Do 6gδ and 6hδ cross in NaHe¹²⁺?

An electron in ℝ³ has H = −½Δ − 11/r_A − 2/r_B in atomic units, with A and B fixed R apart. In ξ = (r_A+r_B)/R and η = (r_B−r_A)/R, the level 6gδ has axial angular momentum m = 2, one node in ξ and 2 nodes in η, and 6hδ has m = 2, no node in ξ and 3 nodes in η (the names are those of the united atom). Are their energies E(R) ever equal?

Bounds are rounded outwards (lower ones down, upper ones up). The column "apart by at least" and the percentage come from the printed bounds.

6gδ starts from charge 13's 6g as −169/72 − 0.01987R². 4dδ, 5fδ and 6gδ never cross, so at large R they end at −121/32 (n = 4 on A), −121/50 (n = 5 on A) and −121/72 (n = 6 on A), 6gδ with parabolic numbers n₁ = 1, n₂ = 2. There it is about −121/72 − 2/R − 18/(11R²).
6hδ starts from charge 13's 6h as −169/72 − 0.01605R². 3dδ, 4fδ, 5gδ and 6hδ never cross, so at large R they end at −121/18 (n = 3 on A), −121/32 (n = 4 on A), −121/50 (n = 5 on A) and −121/72 (n = 6 on A), 6hδ with parabolic numbers n₁ = 0, n₂ = 3. There it is about −121/72 − 2/R − 54/(11R²).
These series put 6gδ lower at small R and 6hδ lower at large R.

With E = −2p²/R², 2r_Ar_B(H−E) is the sum of X = −∂(ξ²−1)∂ + 4/(ξ²−1) + p²(ξ²−1) − 13Rξ on ξ > 1 and Y = −∂(1−η²)∂ + 4/(1−η²) + p²(1−η²) − 9Rη on |η| < 1. 6gδ pairs X's second eigenvalue α with Y's third β, and 6hδ the lowest with the fourth. As α + β grows with p and vanishes at the level, a level is above a trial energy exactly when its α + β > 0 there. On Laguerre and Legendre series, X and Y are diagonal plus a sum of squares. Dropping the squares beyond a cut gives exact floors under α and β, and zeroing the coefficients beyond it gives ceilings.
At R = 0.6 and p = 0.65085, 6gδ has α ≤ −20.329 and β ≤ 20.328, so α + β ≤ −0.001; 6hδ has α ≥ −30.308 and β ≥ 30.313, so α + β ≥ 0.005. So 6gδ < −2(0.65085/0.6)² < 6hδ.
At R = 1 and p = 1.0865, 6gδ has α ≥ −20.898 and β ≥ 20.907, so α + β ≥ 0.009; 6hδ has α ≤ −30.896 and β ≤ 30.875, so α + β ≤ −0.021. So 6hδ < −2(1.0865/1)² < 6gδ.
Hence they cross between 0.6 and 1. At 1, cuts at N Laguerre and L Legendre terms give:
N | L | 6hδ | 6gδ | apart by at least | time
3 | 5 | [−2.50, −2.31] | [−2.57, −2.15] | overlap | 10 ms
4 | 7 | [−2.364, −2.361] | [−2.362, −2.350] | overlap | 10 ms
5 | 7 | [−2.36280, −2.36258] | [−2.36007, −2.36005] | 0.00251 | 10 ms

Bisecting [0.6, 1], with cuts that enclose each level to 1/30 of their difference before rounding:
R | 6gδ | 6hδ | lower | N, L (each the larger of the two levels')
0.8 | [−2.35710, −2.35709] | [−2.35724, −2.35723] | 6hδ | 5, 8
0.7 | [−2.35532, −2.35531] | [−2.35494, −2.35493] | 6gδ | 5, 8
0.75 | [−2.35622, −2.35621] | [−2.35605, −2.35604] | 6gδ | 5, 8
0.78 | [−2.35674897, −2.35674895] | [−2.35674961, −2.35674959] | 6hδ | 6, 9
0.76 | [−2.35640, −2.35639] | [−2.35629, −2.35627] | 6gδ | 5, 8
0.77 | [−2.356574, −2.356572] | [−2.356514, −2.356513] | 6gδ | 5, 8
0.775 | [−2.356662, −2.356660] | [−2.356632, −2.356631] | 6gδ | 5, 8
0.778 | [−2.356714, −2.356713] | [−2.356703, −2.356702] | 6gδ | 5, 9
A crossing lies in [0.778, 0.78], a range of 0.26%. The product RE falls as R grows, by the virial theorem, so the energy there is between 0.78×(−2.3568)/0.778 ≥ −2.363 and 0.778×(−2.3567)/0.78 ≤ −2.350, using long cuts for 6gδ's floor at 0.78 and its ceiling at 0.778.

There, uncertified, 6gδ has kinetic energy 2.3704, ⟨ξ⟩ = 5.39 and ⟨η⟩ = −0.03 in its eigenfunctions of X and Y, and 6hδ has 2.3753, 6.51 and −0.04, so the slopes differ by 0.0049/0.778 ≈ 0.0063. Both have m = 2, yet the non-crossing rule fails, because α is a further conserved quantity: about −20.6 for 6gδ and −30.5 for 6hδ.

Since RE falls, on a stretch [x, y] the difference 6gδ − 6hδ is at least (y × 6gδ's floor at y − x × 6hδ's ceiling at x)/y:
on [1.961, 2], (1.961×2.395 − 2×2.336)/2 ≥ 0.0122;
on [1.925, 1.961], (1.925×2.394 − 1.961×2.339)/1.961 ≥ 0.0110;
on [1.892, 1.925], (1.892×2.393 − 1.925×2.341)/1.925 ≥ 0.0109;
on [1.861, 1.892], (1.861×2.391 − 1.892×2.343)/1.892 ≥ 0.00882;
on [1.832, 1.861], (1.832×2.391 − 1.861×2.345)/1.861 ≥ 0.00874;
on [1.805, 1.832], (1.805×2.39 − 1.832×2.346)/1.832 ≥ 0.00877;
on [1.78, 1.805], (1.78×2.389 − 1.805×2.347)/1.805 ≥ 0.00891;
on [1, 1.00079], (1×2.3625 − 1.00079×2.3601)/1.00079 ≥ 0.000535.
With 202 more such stretches, not shown, that excludes a crossing from 1 to 2.